The minimal polynomial of a cluster–Ising model on a single bond

Each site has a spin ½ with Pauli matrices X, Y, Z, and a string is a product of these. Without writing a matrix, find the lowest eigenvalue E₀ of
  (a) H = −2X₁Z₂ − 2Z₁X₂ − 3Z₁Z₂
  (b) H = −X₁Z₂ − Z₁X₂ + X₁X₂
  (c) H = −X₁Z₂ − Z₁X₂ + 3X₁X₂
  (d) H = −3X₁Z₂ − 3Z₁X₂ − 2X₁X₂

(a) In H², only commuting pairs leave cross terms:
  2(−2X₁Z₂)(−2Z₁X₂) = 8Y₁Y₂
Multiplying on,
  H² = 17 + 8Y₁Y₂
  H³ = −50X₁Z₂ − 50Z₁X₂ − 51Z₁Z₂ + 24X₁X₂
  H⁴ = 353 + 272Y₁Y₂

Try H⁴ = a + bH + cH² + dH³. Four of the coefficients require
  Y₁Y₂: 8c = 272
  X₁X₂: 24d = 0
  constant: a + 17c = 353
  X₁Z₂: −2b − 50d = 0
The only solution is a = −225, b = 0, c = 34, d = 0, and it fits every string. No lower degree works, so the eigenvalues are exactly the roots of x⁴ − 34x² + 225 = (x − 5)(x − 3)(x + 3)(x + 5). The lowest root is −5.

Dividing out that root leaves q(x) = x³ − 5x² − 9x + 45, with q(E₀) = −160, and the projector on the lowest level is
  q(H)/q(E₀) = (1/4)[1 + (4/5)X₁Z₂ + (4/5)Z₁X₂ + (3/5)Z₁Z₂ + Y₁Y₂ − (3/5)X₁X₂].
Its trace is 4·(1/4) = 1, the number of ground states, and each coefficient in the bracket is that string's mean over them. As a check, ⟨H⟩ = −2·(4/5) − 2·(4/5) − 3·(3/5) = −5.

(b) The cross terms are
  2(−X₁Z₂)(−Z₁X₂) = 2Y₁Y₂
Multiplying on,
  H² = 3 + 2Y₁Y₂
  H³ = −5X₁Z₂ − 5Z₁X₂ + 3X₁X₂ − 2Z₁Z₂
  H⁴ = 13 + 12Y₁Y₂

Try H⁴ = a + bH + cH² + dH³. Four of the coefficients require
  Y₁Y₂: 2c = 12
  Z₁Z₂: −2d = 0
  constant: a + 3c = 13
  X₁Z₂: −b − 5d = 0
The only solution is a = −5, b = 0, c = 6, d = 0, which fits every string and gives x⁴ − 6x² + 5 = (x − 1)(x + 1)(x² − 5). The lowest root is −√5 ≈ −2.2361.

Now q(x) = x³ − √5 x² − x + √5, with q(E₀) = −8√5, and
  q(H)/q(E₀) = (1/4)[1 + (2√5/5)X₁Z₂ + (2√5/5)Z₁X₂ − (√5/5)X₁X₂ + Y₁Y₂ + (√5/5)Z₁Z₂].
Its trace is 4·(1/4) = 1. As a check, ⟨H⟩ = −2√5/5 − 2√5/5 − √5/5 = −√5.

(c) The cross terms are
  2(−X₁Z₂)(−Z₁X₂) = 2Y₁Y₂
Multiplying on,
  H² = 11 + 2Y₁Y₂
  H³ = −13X₁Z₂ − 13Z₁X₂ + 33X₁X₂ − 6Z₁Z₂
  H⁴ = 125 + 44Y₁Y₂

Try H⁴ = a + bH + cH² + dH³. Four of the coefficients require
  Y₁Y₂: 2c = 44
  Z₁Z₂: −6d = 0
  constant: a + 11c = 125
  X₁Z₂: −b − 13d = 0
The only solution is a = −117, b = 0, c = 22, d = 0, which fits every string and gives x⁴ − 22x² + 117 = (x − 3)(x + 3)(x² − 13). The lowest root is −√13 ≈ −3.6056.

Now q(x) = x³ − √13 x² − 9x + 9√13, with q(E₀) = −8√13, and
  q(H)/q(E₀) = (1/4)[1 + (2√13/13)X₁Z₂ + (2√13/13)Z₁X₂ − (3√13/13)X₁X₂ + Y₁Y₂ + (3√13/13)Z₁Z₂].
Its trace is 4·(1/4) = 1. As a check, ⟨H⟩ = −2√13/13 − 2√13/13 + 3·(−3√13/13) = −√13.

(d) The cross terms are
  2(−3X₁Z₂)(−3Z₁X₂) = 18Y₁Y₂
Multiplying on,
  H² = 22 + 18Y₁Y₂
  H³ = −120X₁Z₂ − 120Z₁X₂ − 44X₁X₂ + 36Z₁Z₂
  H⁴ = 808 + 792Y₁Y₂

Try H⁴ = a + bH + cH² + dH³. Four of the coefficients require
  Y₁Y₂: 18c = 792
  Z₁Z₂: 36d = 0
  constant: a + 22c = 808
  X₁Z₂: −3b − 120d = 0
The only solution is a = −160, b = 0, c = 44, d = 0, which fits every string and gives x⁴ − 44x² + 160 = (x − 2)(x + 2)(x² − 40). The lowest root is −2√10 ≈ −6.3246.

Now q(x) = x³ − 2√10 x² − 4x + 8√10, with q(E₀) = −144√10, and
  q(H)/q(E₀) = (1/4)[1 + (3√10/10)X₁Z₂ + (3√10/10)Z₁X₂ + (√10/10)X₁X₂ + Y₁Y₂ − (√10/10)Z₁Z₂].
Its trace is 4·(1/4) = 1. As a check, ⟨H⟩ = −3·(3√10/10) − 3·(3√10/10) − 2·(√10/10) = −2√10.